Lower bounds from smaller clusters, for charges (+3, −3, +1, −1) of masses (3, 2, 1, 1)

Four point charges move in continuous three-dimensional space, with H = Σ pᵢ²/2mᵢ + Σᵢ<ⱼ qᵢqⱼ/rᵢⱼ and ħ = 1. Particles 1 to 4 have charges +3, −3, +1, −1 and masses 3, 2, 1, 1. E is the bottom of the spectrum, at zero total momentum. Labels such as 12 name groups of particles. Bound E by splitting H.

Bounds are rounded outwards (lower ones down, upper ones up). Gaps, and percentages of them, come from the printed numbers.

If H is split into pieces, E is at least the sum of their ground energies. An attraction −g/r with kinetic energy νk²/2, where the momentum k is conjugate to the separation, has the ground energy −g²/(2ν). An isolated pair has ν = 1/mᵢ + 1/mⱼ:
attracting pairs | g | ν | energy alone
12 | 9 | 5/6 | −48.6
14 | 3 | 4/3 | −3.375
23 | 3 | 1.5 | −3
34 | 1 | 2 | −0.25

Drop the repulsions (13, 24) and divide each particle's kinetic energy equally among its attractions. Rounded down, the pairs get ν₁₂ = 5/12; ν₁₄ = 2/3; ν₂₃ = 0.75; ν₃₄ = 1, so E ≥ −½[81/(5/12) + 9/(2/3) + 9/0.75 + 1/1] = −110.45. Better, particle 1 gives all to 12; 2 gives all to 12; 3 gives 0.86 to 23 and 0.14 to 34; 4 gives 0.86 to 14 and 0.14 to 34. Then ν₁₂ = 5/6; ν₁₄ = ν₂₃ = 0.86; ν₃₄ = 0.28, and E ≥ −½[81/(5/6) + 2 × 9/0.86 + 1/0.28] ≥ −60.86.

At zero total momentum p₁ can be eliminated, and any combination Σcₙpₙ with cⱼ − cᵢ = 1 (and c₁ = 0) is conjugate to the separation of i and j. A semidefinite program picks
k₁₂ = p₂ + 0.44p₃ + 0.38p₄, ν₁₂ = 0.826
k₁₄ = 0.02p₂ + 0.16p₃ + p₄, ν₁₄ = 1.076
k₂₃ = −0.04p₂ + 0.96p₃ + 0.13p₄, ν₂₃ = 1.093
k₃₄ = −0.51p₃ + 0.49p₄, ν₃₄ = 0.468
To three decimals, Σνk² is 0.828p₂² + 1.316p₃² + 1.326p₄² + 0.65p₂·p₃ + 0.659p₂·p₄ + 0.659p₃·p₄, and twice the kinetic energy is 0.833p₂² + 1.333p₃² + 1.333p₄² + 0.667p₂·p₃ + 0.667p₂·p₄ + 0.667p₃·p₄. Unrounded, the latter minus the former is positive semidefinite. So E ≥ −½[81/0.826 + 9/1.076 + 9/1.093 + 1/0.468] ≥ −58.40.

A triple can also keep part of a repulsion. Each takes a positive part of the kinetic form, which fixes its three ν (rounded here, with their shares of the isolated values; the rest of each is spent in triples that lack that pair). Its energy is at least inf (hφ)/φ for its Hamiltonian h and any φ > 0 (Barta). Here log φ is a polynomial of 255 terms in compactified distances, and Bernstein expansions verify the infimum. With optimized shares:
124: potential −4.41/r₁₂ − 2.88/r₁₄ + 2.88/r₂₄, with ν₁₂ = 0.4083 (49%), ν₁₄ = 0.3879 (29%), ν₂₄ = 0.3854 (26%). Its pair 12 alone would have −23.82, and the triple is above −23.863.
123: potential −4.59/r₁₂ − 2.88/r₂₃ + 2.88/r₁₃, with ν₁₂ = 0.4250 (51%), ν₂₃ = 0.4221 (28%), ν₁₃ = 0.2527 (19%). Its pair 12 alone would have −24.79, and the triple is above −24.836.
234: potential −0.12/r₂₃ − 0.51/r₃₄ + 0.12/r₂₄, with ν₂₃ = 0.5105 (34%), ν₃₄ = 1.0199 (51%), ν₂₄ = 0.1885 (13%). Its pair 34 alone would have −0.128, and the triple is above −0.128.
134: potential −0.12/r₁₄ − 0.49/r₃₄ + 0.12/r₁₃, with ν₁₄ = 0.5040 (38%), ν₃₄ = 0.9801 (49%), ν₁₃ = 0.1822 (14%). Its pair 34 alone would have −0.122, and the triple is above −0.123.
So E ≥ −23.863 − 24.836 − 0.128 − 0.123 ≥ −48.95.

From above, the separately calculated fragments 12 + 34 give E ≤ −48.85, which 200 correlated Gaussians don't improve. Relative to that energy:
pieces | E ≥ | gap | seconds
pairs, equal shares | −110.45 | 126% | –
pairs, tuned shares | −60.86 | 25% | –
pairs, mixed momenta | −58.40 | 20% | 0.02
triples | −48.95 | 0.20% | 50
Thus −48.95 ≤ E ≤ −48.85, from the row for triples. Triples close 99% of the gap that pairs leave.

The rest is uncertified. The triples' own trial energies add up to −48.85, so all of their gap could come from bounding them, and not from the splitting. With the repulsions dropped, the best triples would give about −57.8. The last column is the loss, relative to |E|, of the best splitting without that triple and its copies.
triple | loss without it
124 | 7.4%
123 | 7.3%
234 | under 0.5%
134 | under 0.5%